Charge transfer with three strictly correlated electrons on 7 sites of a simple cubic lattice

A finite lattice model has three electrons, at most one per site. The sites are A (0,0,0), B (1,0,0), C (0,0,1), D (1,0,1), E (2,0,1), F (1,1,1), G (1,2,1). The Coulomb pair energy 36/r is rounded to w = 36, 25, 21, 18, 16, 15 at squared distances r² = 1, 2, 3, 4, 5, 6. For 0 ≤ x ≤ 0.45 the mean occupations are ρ = A 0.95 − x, B 0.45 − x, C 1 − x, D 0.3, E 0.1 + x, F 0.15 + x, G 0.05 + x. A plan is a mixture of configurations (lists of occupied sites) with these means, and V(x) is the least mean repulsion of any plan.

The pair energies are
   B  C  D  E  F  G
A 36 36 25 16 21 15
B    25 36 25 25 16
C       36 18 25 16
D          36 36 18
E             25 16
F                36

Lower bounds. For a potential u on the sites, let c be the least of repulsion minus summed u over the 35 configurations. Averaging over a plan gives V(x) ≥ c + Σ u_i ρ_i(x), a line of slope u_E + u_F + u_G − u_A − u_B − u_C. Each u below is optimal at the stated x, and a configuration that attains c is in brackets.
1. At x = 0, u = (40, 33, 39, 33, 6, 18, 0) has c = 97 − 112 = −15 (ABC) and Σuρ = 105.05 − 88x, so V ≥ 90.05 − 88x.
2. At x = 0.45, u = (14, 7, 20, 14, 0, 27, 9) has c = 82 − 61 = 21 (ACF) and Σuρ = 45.15 − 5x, so V ≥ 66.15 − 5x.
3. Lines 1 and 2 cross at x ≈ 0.29, where u = (20, 13, 32, 26, 6, 18, 0) has c = 70 − 58 = 12 (ACE) and Σuρ = 67.95 − 41x, so V ≥ 79.95 − 41x.
4. Lines 1 and 3 cross at x ≈ 0.21, where u = (27, 20, 39, 33, 6, 18, 0) has c = 97 − 99 = −2 (ACD) and Σuρ = 86.85 − 62x, so V ≥ 84.85 − 62x.
5. Lines 2 and 3 cross at x ≈ 0.38, where u = (20, 13, 26, 20, 6, 18, 0) has c = 70 − 52 = 18 (ACE) and Σuρ = 60.15 − 35x, so V ≥ 78.15 − 35x.
6. Lines 3 and 4 cross at x ≈ 0.23, where u = (26, 19, 38, 38, 12, 24, 0) has c = 70 − 76 = −6 (ACE) and Σuρ = 87.45 − 47x, so V ≥ 81.45 − 47x.
7. Lines 4 and 6 cross at x ≈ 0.23, where u = (27, 20, 39, 39, 12, 24, 0) has c = 97 − 105 = −8 (ACD) and Σuρ = 90.15 − 50x, so V ≥ 82.15 − 50x.

Upper bounds. At both ends, and wherever the highest line changes, a plan attains it:
x = 0: 0.4 ABC + 0.3 ACD + 0.15 ACF + 0.1 ACE + 0.05 BCG costs 0.4·97 + 0.3·97 + 0.15·82 + 0.1·70 + 0.05·57 = 90.05.
Lines 1 and 4, x = 5.2/26 = 0.2: 0.3 ACE + 0.2 ADG + 0.2 BCF + 0.15 ACF + 0.1 ACD + 0.05 BCG costs 0.3·70 + 0.2·58 + 0.2·75 + 0.15·82 + 0.1·97 + 0.05·57 = 72.45.
Lines 4 and 7, x = 2.7/12 = 0.225: 0.325 ACE + 0.225 ADG + 0.225 BCF + 0.15 ACF + 0.05 CDG + 0.025 ACD costs 0.325·70 + 0.225·58 + 0.225·75 + 0.15·82 + 0.05·70 + 0.025·97 = 70.9.
Lines 7 and 6, x = 0.7/3 = 7/30: 1/3 ACE + 13/60 ADG + 13/60 BCF + 0.15 ACF + 1/15 CDG + 1/60 ADF costs (1/3)·70 + (13/60)·58 + (13/60)·75 + 0.15·82 + (1/15)·70 + (1/60)·82 = 4229/60.
Lines 6 and 3, x = 1.5/6 = 0.25: 0.3 ACE + 0.25 ADG + 0.2 BCF + 0.15 ACF + 0.05 CDG + 0.05 CEF costs 0.3·70 + 0.25·58 + 0.2·75 + 0.15·82 + 0.05·70 + 0.05·68 = 69.7.
Lines 3 and 5, x = 1.8/6 = 0.3: 0.3 ADG + 0.2 ACE + 0.15 ACF + 0.15 BCF + 0.15 CEF + 0.05 CEG costs 0.3·58 + 0.2·70 + 0.15·82 + 0.15·75 + 0.15·68 + 0.05·50 = 67.65.
Lines 5 and 2, x = 12/30 = 0.4: 0.3 ADG + 0.25 CEF + 0.15 ACF + 0.15 CEG + 0.1 AEF + 0.05 BCF costs 0.3·58 + 0.25·68 + 0.15·82 + 0.15·50 + 0.1·62 + 0.05·75 = 64.15.
x = 0.45: 0.3 ADG + 0.3 CEF + 0.15 AEF + 0.1 CEG + 0.1 CFG + 0.05 ACF costs 0.3·58 + 0.3·68 + 0.15·62 + 0.1·50 + 0.1·77 + 0.05·82 = 63.9.
Mixing neighbouring plans attains it in between, so V is exact throughout. Its greatest sag below its end-to-end chord is 6.08, and relative to that the largest gap was 56% with 2 lines, 8.2% with 3 or 4, 1.6% with 5 and 0.33% with 6.

At a kink two potentials are optimal, so their difference stops a combination of counts n from fluctuating:
x | slope | in every optimal plan
0.2 | −88 → −62 | n(AB) = 1
0.225 | −62 → −50 | n(DEF) = 1
7/30 | −50 → −47 | n(EFG) = 1
0.25 | −47 → −41 | n(G) − n(D) = 0
0.3 | −41 → −35 | n(CD) = 1
0.4 | −35 → −5 | n(FG) = 1
For any bias b between −35 and −5, V(x) − bx is least at x = 0.4.